A perturbation series with a proved remainder for a linear rotor in an axial field

A linear rotor has H = L² + V with V = gP and P = −3 cos θ + 2 cos³θ, in units of its rotational constant. E₀ is its lowest energy. Enclose E₀ for every g ≥ 0.

Bounds are rounded outwards (lower ones down, upper ones up). Percentage gaps come from the rounded numbers as printed.

The ground state has no node, so work among functions of θ alone. Here ∇²ψ = ψ″ + ψ′ cot θ, with weight sin θ. Put c = cos θ ∈ [−1, 1].

For W = w(c) sin θ, E₀ lies between the extremes of the local energy of exp(−∫W), U = V + div W − W², where div W = 2cw − (1 − c²)dw/dc. Expand W = gW₁ + g²W₂, and make U constant order by order. At order k, div Wₖ must be a source's mean minus that source, where ⟨cⁿ⁺²⟩/⟨cⁿ⟩ = (n + 1)/(n + 3) and odd moments vanish.

Order 1. The source is P = 2c³ − 3c, with mean 0. So div W₁ = 3c − 2c³ and W₁ = (1 − c²/2) sin θ.

Order 2. The source is −W₁² = c⁶/4 − 5c⁴/4 + 2c² − 1, with mean 1/28 − 1/4 + 2/3 − 1 = −23/42. So div W₂ = −c⁶/4 + 5c⁴/4 − 2c² + 19/42 and W₂ = (−c⁵/28 + 3c³/14 − 19c/42) sin θ.

What remains is U = −23g²/42 + g³A − g⁴W₂², with A = −2W₁W₂ = c⁹/28 − 9c⁷/28 + 7c⁵/6 − 25c³/14 + 19c/21. Now
  84A + 24871/1024 = (c + 1/2)²[(1 − c)[(c + 1)[(1 − c)[(c + 1)[(1 − c)[3(c + 1)(1 − c) + 63/4] + 3/4] + 611/16] + 39/8] + 1771/64] + 1771/256] + 2233c²/256 ≥ 0
  24871/1024 − 84A = (c − 1/2)²[(c + 1)[(1 − c)[(c + 1)[(1 − c)[(c + 1)[3(c + 1)(1 − c) + 63/4] + 3/4] + 611/16] + 39/8] + 1771/64] + 1771/256] + 2233c²/256 ≥ 0
and as |cⁿ sin θ| ≤ √(nⁿ/(n + 1)ⁿ⁺¹), |W₂| ≤ (1/84)(25√5/72 + 27√3/8 + 19) ≤ √(1/10). So
  −23g²/42 − 3553g³/12288 − g⁴/10 ≤ E₀ ≤ 3553g³/12288 − 23g²/42

At three couplings, the last bounds on E₀ and their gap as a share of the second-order term are
g | lower | upper | numerical (uncertified) | size of that term | gap
1/16 | −0.002212 | −0.002068 | −0.002137 | 0.00214 | 6.7%
1/4 | −0.0392 | −0.0297 | −0.0337 | 0.0342 | 28%
1 | −0.94 | −0.25 | −0.46 | 0.548 | 126%